Relaxation rate of a birth–death process with mate-limited reproduction

A count n = 0, 1, 2, … rises by one at rate b(n) = 6/(n + 6) + 0.5n²/(n + 4) (self-repressed production + mate-limited reproduction) and falls by one at rate d(n) = n (decay). Bound the generator's gap Δ, with no cut-off on n.

Bounds are rounded outwards (lower ones down, upper ones up). Percentages come from the printed bounds.

For any observable f, the differences f(n+1) − f(n) decay under a tridiagonal matrix whose row n is −d(n), a(n) = b(n) + d(n+1), −b(n+1). Constants drop out, so its lowest level is Δ. A positive trial vector with successive ratios v(n) gives Chen's Barta-type bound Δ ≥ inf κ(n), κ = a(n) − d(n)/v(n−1) − b(n+1)v(n).
With v = 1, κ = (n⁴ + 22n³ + 207n² + 954n + 1752)/[2(n + 7)(n + 5)(n + 6)(n + 4)], and runs 73/70, 0.874, 65/84, 0.710, 0.666, 0.634, …. Its infimum is the limit n → ∞, so Δ ≥ 1/2.
With v = 7/6, κ = (5n⁵ + 173n⁴ + 2085n³ + 12479n² + 40922n + 62328)/[84(n + 7)(n + 5)(n + 6)(n + 4)], and runs 53/60, 301/360, 53/63, 61/70, 0.915, 0.965, …. Its least value is at n = 1, so Δ ≥ 301/360.

From π(n+1)/π(n) = b(n)/d(n+1), the equilibrium π runs 0.366, 0.366, 0.175, 0.063, 0.021, 0.0066, 0.0021, …, with median 1. Hardy's inequality gives Δ ≥ 1/(4B), where B is the largest product of a tail's probability and the resistance Σ1/(πb) between it and the median. From the unrounded π, the largest on each side are 1/b(0) = 1 for n = 0 and 0.269 × 2.86 for n ≥ 2. So Δ ≥ 1/(4 × 1) ≥ 0.250.

To force κ ≥ x, take p(n) = b(n+1)v(n) from the pivots p(n) = a(n) − x − b(n)d(n)/p(n−1):
n | b | d | a | p at x = 0.86, rounded down | at 0.88, up
0 | 1 | 0 | 2 | 1.14 | 1.12
1 | 67/70 | 1 | 207/70 | 1.25 | 1.23
2 | 13/12 | 2 | 49/12 | 1.49 | 1.45
3 | 55/42 | 3 | 223/42 | 1.81 | 1.73
4 | 1.6 | 4 | 6.6 | 2.2 | 2.03
5 | 383/198 | 5 | 1571/198 | 2.67 | 2.29
6 | 2.3 | 6 | 9.3 | 3.27 | 2.4
7 | 769/286 | 7 | 3057/286 | – | 1.97
8 | 65/21 | 8 | 254/21 | – | −1.35
As p(6) ≥ (6/5)b(7), continue with v = 6/5. Then κ(7 + j) − 0.86 ≥ (10j⁵ + 561j⁴ + 11980j³ + 121035j² + 573550j + 1013304)/[150(j + 11)(j + 12)(j + 14)(j + 13)] ≥ 0, so Δ ≥ 0.86. The pivot −1.35 shows that a finite block has a level at or below 0.88, so Δ ≤ 0.88.

The same two tests, with x optimized:
pivots kept | tail v | Δ ≥ | Δ ≤ | width over the best upper bound | seconds
3 | 8/7 | 0.855 | 1.13 | 32% | 0.1
5 | 10/9 | 0.8664 | 0.937 | 8.1% | 0.1
8 | 11/10 | 0.86818 | 0.8779 | 1.1% | 0.1
10 | 11/10 | 0.86856 | 0.8711 | 0.29% | 0.1
13 | 21/20 | 0.868753 | 0.86902 | 0.031% | 0.1
15 | 21/20 | 0.868753 | 0.868817 | 0.0074% | 0.1
18 | 21/20 | 0.868754 | 0.868762 | <0.001% | 0.1

So 0.868754 ≤ Δ ≤ 0.868762, a width of under 0.001% of the upper bound. Hardy reaches 29% of that bound, and v = 7/6 reaches 96%. The test function n has ⟨b⟩/Var n ≈ 1.04/1.18, about 1.01 times that bound (uncertified).